Ground state of 15 particles with the Coulomb repulsion 1/r in a 2D quartic trap

15 identical classical particles move in 2 dimensions, each with the energy U = ρ⁴/4 at distance ρ from the centre. Each of the 105 pairs adds v = 1/r, with r the straight-line distance. Enclose the lowest energy E₀ over all configurations.

Bounds, including the cost of any other n, are rounded outwards (lower ones down, upper ones up). Gaps come from the printed bounds.

The tangent in r² at r = 2 gives v ≥ 0.75 − 0.0625r² (rounded outwards). As Σ_pairs r² ≤ 15 Σρ², each particle is left with U − 0.9375ρ² ≥ −0.87891, and E₀ ≥ 65.5. A regular 15-gon at ρ = 1.47 has the distances 0.611, 1.196, 1.728, 2.185, 2.546, 2.796, 2.924. Unrounded, they give v = 1.636, 0.8363, 0.5787, 0.4577, 0.3928, 0.3576, 0.3420, with U = 1.16737, so E₀ ≤ 86.53.

The best of 600 numerical descents (one mirror line), with its particles grouped by ρ, and with distances and energies from the unrounded positions:
particles | ρ | azimuths φ (°) | nearest r | ΣU | Σv within
4 | 0.743 | 49 139 229 318 | 0.86 to 0.89 | 0.30498 | 5.15184
11 | 1.52 to 1.6 | 0 32 66 98 130 164 196 229 262 294 328 | 0.84 to 0.87 | 16.27282 | 31.15382
Pairs between rows add 30.00551. The total, verified and rounded up, gives E₀ ≤ 82.8890.

Let K(x, x′) = Σ_m K_m(ρ, ρ′) cos m(φ − φ′). If each K_m is a positive semidefinite form in a few functions of ρ, then Σ_ij K, with i = j included, is a sum of squares. Subtracting it and sharing the one-body terms among the pairs gives E₀ ≥ 105 min [v − 2K(x, x′) + W(x) + W(x′)] with W = [U − K(x, x)]/14. With functions adapted to the trial configuration above, a semidefinite program picks K at sampled positions, and the minimum is then bounded rigorously on small cells, and far out by the growth of U. Its dual, the relaxed optimum, is a pair distribution that no configuration need have. The table gives its (uncertified) particle count and mean ρ in zones cut midway between the rows above. Gaps are relative to 15a|v′(a)| = 17.6, with a = 0.852 the median nearest distance.
functions for m = 0, 1, … | relaxed optimum | lower bound | gap | seconds
3 1 1 1 | 0.57 at 0.69, 14.43 at 1.38 | 76.88 | 34% | 5.5
4 2 2 1 1 1 | 1.92 at 0.59, 13.08 at 1.47 | 80.46 | 14% | 8.5
5 3 3 3 2 2 1 1 1 | 3.43 at 0.72, 11.57 at 1.54 | 82.464 | 2.4% | 9.8
7 5 5 4 4 3 3 2 2 2 1 1 1 | 3.79 at 0.73, 11.21 at 1.55 | 82.8636 | 0.14% | 16
9 7 7 6 6 5 5 5 4 4 3 3 2 2 2 1 1 1 | 3.95 at 0.74, 11.05 at 1.56 | 82.8792 | 0.056% | 20

A harmonic costs nothing on a thin ring where its own sum vanishes. On the trial's largest row, the unrounded angles give Σ_ij cos m(φ − φ′) = 5×10⁻⁵, 1×10⁻⁶, 0.001, 0.07, 9×10⁻⁶, 5×10⁻⁵, 0.2, 0.01, 8×10⁻⁶, 0.01, 119.96, 0.01, 8×10⁻⁵, 0.03 for m = 1 to 14. Most of the best kernel's gap of 0.0098 is lost in passing from sampled positions to whole cells.

The number n of particles with ρ < 1.125 is 4 in the trial and 3.95 in the best kernel's relaxed optimum. Once n is fixed, pairs with two, one or no particles there can have separate minima. For n = 4 a new kernel gives 6 × 0.8003236 + 44 × 0.7914513 + 55 × 0.7863751 ≥ 82.8764. One more kernel is made for n = 0 to 3 together and one for n = 5 to 15 together (77 s in all), and each n takes the best bound from any kernel, the earlier ones included:
n | E, at least
0 to 1 | 83.2845
2 | 83.1505
3 | 82.9765
4 | 82.8792
5 | 83.0434
6 | 83.2438
7 to 15 | 83.4410
Every ground state thus has n = 4, and any other n costs at least 0.087 more. In all, 82.8792 ≤ E₀ ≤ 82.8890, a gap of 0.056% against the tangent's 99%.